The anatomy of a DQG certificate for NSO, (11e, 9o)

The model geometry is Cs, with these bond lengths in Å: N–S 1.52; S–O 1.47. Angle: O–S–N 123°. H is the Coulomb Hamiltonian of 11 electrons in the 9 natural orbitals of a ²A′ CASSCF/def2-SVP solution, with 10 inner orbitals (9 a′, 1 a″) kept full. This finite model is defined by its integrals in double precision, and its lower bounds say nothing about the continuum.

Orbitals (Cs labels; main atomic weights):
1 (a′): σ(N–S); S 3p 37%, N 2p 35%
2 (a″): π(N–S, S–O); S 3p 52%, O 2p 35%
3 (a′): mixed; O 2p 65%, N 2p 15%
4 (a′): σ(S–O); O 2p 62%, S 3p 23%
5 (a″): mixed π; N 2p 49%, O 2p 43%
6 (a′): N 2p
7 (a″): π*(N–S, S–O); S 3p 42%, N 2p 36%
8 (a′): σ*(N–S, S–O); S 3p 32%, N 2p 19%, S 3s 16%, non-valence 12%
9 (a′): σ*(N–S, S–O); S 3p 47%, O 2p 16%, non-valence 19%

The determinant Φ with occupations |222221000⟩ and unpaired spins up lies at −526.4451 hartree. E is H's lowest doublet eigenvalue, in millihartree (mEh) from there, and −E will be called the correlation energy. Which spin and symmetry blocks of the D, Q and G conditions carry the lower bound, and which squares hold its slack?

Energy bounds are rounded outwards (lower ones down, upper ones up). The gaps and percentages that follow come from the printed numbers, except the channels' shares in Φ and Ψ, which are rounded to add up to 100%.

⟨H⟩ is linear in the one- and two-electron density matrices (the moments), so its minimum under conditions that every state obeys is a lower bound, here certified in interval arithmetic. The minimizing moments are called the optimum. With annihilators a, occupations n = a†a and their total N, ⟨B†B⟩ ≥ 0 for any linear combination B of monomials aa (D), a†a† (Q) or a†a (G). The moments are averaged over the doublet (Φ's and Ψ's below, too), and obey the sum rules ⟨S²⟩ = 3/4 and ⟨X(N − 11)⟩ = 0 for X = 1 or a†a. So the 11 electrons form 35/2 singlet and 75/2 triplet pairs, and the 7 holes 15/2 and 27/2. The singlet operators are P(p,q) = (a_p↑a_q↓ + a_q↑a_p↓)/√2, P(p,p) = a_p↑a_p↓ and C(p,q) = (a†_p↑a_q↑ + a†_p↓a_q↓)/√2, and the triplets are represented by R(p,q) = a_p↑a_q↑ and M(p,q) = a†_p↑a_q↓. Each condition thus splits into a singlet and a triplet channel, which are matrices with a row for each operator.

Full CI (3,048 ²A′ functions) gives a state Ψ with the leading weights |222221000⟩ 0.899, |222201200⟩ 0.030, |222111110⟩ 0.0062, |222211100⟩ 0.0061, |221211110⟩ 0.0055, |202221200⟩ 0.0040 and occupations 1.988, 1.977, 1.969, 1.964, 1.904, 1.003, 0.118, 0.046, 0.030. Ψ proves E ≤ −147.3 and is numerically exact, so a lower bound's gap to that is its own slack. DQG gives E ≥ −177.8 in 1.4 s, a gap of 30.5 mEh, or 21% of the correlation energy.

The multipliers found write H − L = Σ w B†B, with L the bound and w ≥ 0 in mEh, up to the sum rules and the spin average. So in Φ the squares add up to −L = 177.8 mEh. These are the largest, with the leading terms of each normalized B (all such details are uncertified).
block | terms of B that annihilate Φ | its other terms | w | ⟨B†B⟩ in Φ | product
G singlet A′ | 0.36 C(4,8) + 0.34 C(5,7) + 0.32 C(3,9) + … | −0.26 C(6,6) + 0.17 C(4,4) + 0.16 C(7,5) + 0.12 C(3,3) − 0.10 C(1,1) + … | 1799 | 0.053 | 95.3
G singlet A′ | 0.52 C(1,8) − 0.44 C(4,9) − 0.41 C(2,7) + … | −0.18 C(6,6) − 0.13 C(7,2) − 0.10 C(5,5) + 0.10 C(2,2) + 0.09 C(8,1) + … | 843 | 0.044 | 37.1
Q singlet A′ | 0.47 P†(3,3) + 0.46 P†(1,1) + 0.40 P†(4,4) + … | 0.10 P†(8,8) + 0.10 P†(7,7) + 0.07 P†(9,9) − 0.03 P†(6,8) − 0.03 P†(6,9) | 299 | 0.025 | 7.48
G triplet A′ | 0.46 M(4,9) + 0.39 M(9,9) + 0.36 M(4,8) + … | −0.05 M(8,4) − 0.05 M(9,4) − 0.04 M(9,3) − 0.04 M(7,2) − 0.03 M(7,5) + … | 455 | 0.0097 | 4.41
That is 81% of the sum.

In Ψ they add up to the gap, and the bound would be exact if every B annihilated Ψ. These are the largest there.
block | terms of B that annihilate Φ | its other terms | w | ⟨B†B⟩ in Ψ | product
G singlet A′ | 0.36 C(4,8) + 0.34 C(5,7) + 0.32 C(3,9) + … | −0.26 C(6,6) + 0.17 C(4,4) + 0.16 C(7,5) + 0.12 C(3,3) − 0.10 C(1,1) + … | 1799 | 0.0022 | 3.96
G singlet A′ | 0.52 C(1,8) − 0.44 C(4,9) − 0.41 C(2,7) + … | −0.18 C(6,6) − 0.13 C(7,2) − 0.10 C(5,5) + 0.10 C(2,2) + 0.09 C(8,1) + … | 843 | 0.0042 | 3.54
G triplet A′ | 0.51 M(8,8) + 0.36 M(1,8) + 0.33 M(9,9) + … | −0.04 M(7,5) + 0.04 M(6,6) + 0.03 M(7,2) − 0.03 M(8,1) + 0.02 M(8,3) + … | 409 | 0.0036 | 1.47
G triplet A′ | 0.46 M(4,9) + 0.39 M(9,9) + 0.36 M(4,8) + … | −0.05 M(8,4) − 0.05 M(9,4) − 0.04 M(9,3) − 0.04 M(7,2) − 0.03 M(7,5) + … | 455 | 0.0021 | 0.956
That is 33% of the sum.

Each channel's share of those two sums, over all its squares before rounding, and the bound without it:
channel | rows | in Φ | in Ψ | E ≥ without it | factor on the gap
D singlet | 45 | 3% | 3% | −179.9 | ×1.07
D triplet | 36 | < 1% | 2% | −177.9 | ×1.00
Q singlet | 45 | 10% | 15% | −202.1 | ×1.80
Q triplet | 36 | 1% | 4% | −182.0 | ×1.14
G singlet | 81 | 79% | 56% | −1437 | ×42.3
G triplet | 81 | 7% | 20% | −190.2 | ×1.41

Without the G singlet, the optimum violates G, for example on orbitals 8, 9 [σ*(N–S, S–O)]. Take B₁ = a†₈↑a₉↑ and B₂ = a†₈↓a₉↓.
rounded mean of | Ψ | optimum
B₁†B₁ = (1−n₈↑)n₉↑ = n₉↑ − n₈↑n₉↑ | 0.013 | 0.002
B₂†B₂ = (1−n₈↓)n₉↓ = n₉↓ − n₈↓n₉↓ | 0.013 | 0.002
B₁†B₂ = a†₉↑a₈↑a†₈↓a₉↓ = −a†₈↓a†₉↑a₉↓a₈↑ | 0.001 | −0.054
In the last column the cross term's size exceeds the Cauchy–Schwarz limit √(0.002×0.002) = 0.002. For B = B₁ + B₂, ⟨B†B⟩ = 0.002 + 0.002 − 2×0.054 = −0.104, against 0.028 in Ψ.

Without the Q singlet, the optimum violates Q, for example on orbital 6 [N 2p]. For B = a†₆↑a†₆↓, B†B = (1−n₆↑)(1−n₆↓) = 1 − n₆↑ − n₆↓ + n₆↑n₆↓ has the mean 0.005 in Ψ, but −0.087 in that optimum.

Without the G triplet, the optimum violates G, for example on orbital 8 [σ*(N–S, S–O)]. For B = a†₈↑a₈↓, B†B = (1−n₈↑)n₈↓ = n₈↓ − n₈↑n₈↓ has the mean 0.015 in Ψ, but −0.003 in that optimum.

Without the Q triplet, the optimum violates Q, for example on orbitals 1 [σ(N–S)], 2 [π(N–S, S–O)], 3 [mixed] and 5 [mixed π]. Take B₁ = a†₃↑a†₅↑ and B₂ = a†₁↑a†₂↑.
rounded mean of | Ψ | optimum
B₁†B₁ = (1−n₃↑)(1−n₅↑) = 1 − n₃↑ − n₅↑ + n₃↑n₅↑ | 0.0031 | 0.0048
B₂†B₂ = (1−n₁↑)(1−n₂↑) = 1 − n₁↑ − n₂↑ + n₁↑n₂↑ | 0.0007 | −0.0006
B₁†B₂ = a₅↑a₃↑a†₁↑a†₂↑ = a†₁↑a†₂↑a₅↑a₃↑ | 0.0009 | −0.0046
The last column's −0.0006 for B₂ is already impossible, and the cross term makes it worse. For B = B₁ + B₂, ⟨B†B⟩ = 0.0048 − 0.0006 − 2×0.0046 = −0.0050, against 0.0056 in Ψ.

Without the D singlet, the optimum violates D, for example on orbitals 4 [σ(S–O)], 6 [N 2p] and 8 [σ*(N–S, S–O)]. Take B₁ = a₄↓a₄↑, B₂ = a₆↓a₆↑ and B₃ = a₈↓a₈↑.
rounded mean of | Ψ | optimum
B₁†B₁ = n₄↑n₄↓ | 0.9699 | 0.9665
B₂†B₂ = n₆↑n₆↓ | 0.0078 | 0.0987
B₃†B₃ = n₈↑n₈↓ | 0.0078 | 0.0157
B₁†B₂ = a†₄↑a†₄↓a₆↓a₆↑ | −0.0006 | 0.0042
B₁†B₃ = a†₄↑a†₄↓a₈↓a₈↑ | −0.0489 | −0.0757
B₂†B₃ = a†₆↑a†₆↓a₈↓a₈↑ | −0.0001 | −0.0356
For B = B₁ + 3B₂ + 10B₃, the last column gives ⟨B†B⟩ = 0.9665 + 9×0.0987 + 100×0.0157 + 6×0.0042 − 20×0.0757 − 60×0.0356 = −0.2000, against 0.8325 in Ψ.

Dropping a single symmetry block of G gives these lower bounds, and factors on the gap.
symmetry | rows | singlet | triplet
A′ | 45 | −1433 (×42.2) | −188.0 (×1.33)
A″ | 36 | −187.2 (×1.31) | −178.7 (×1.03)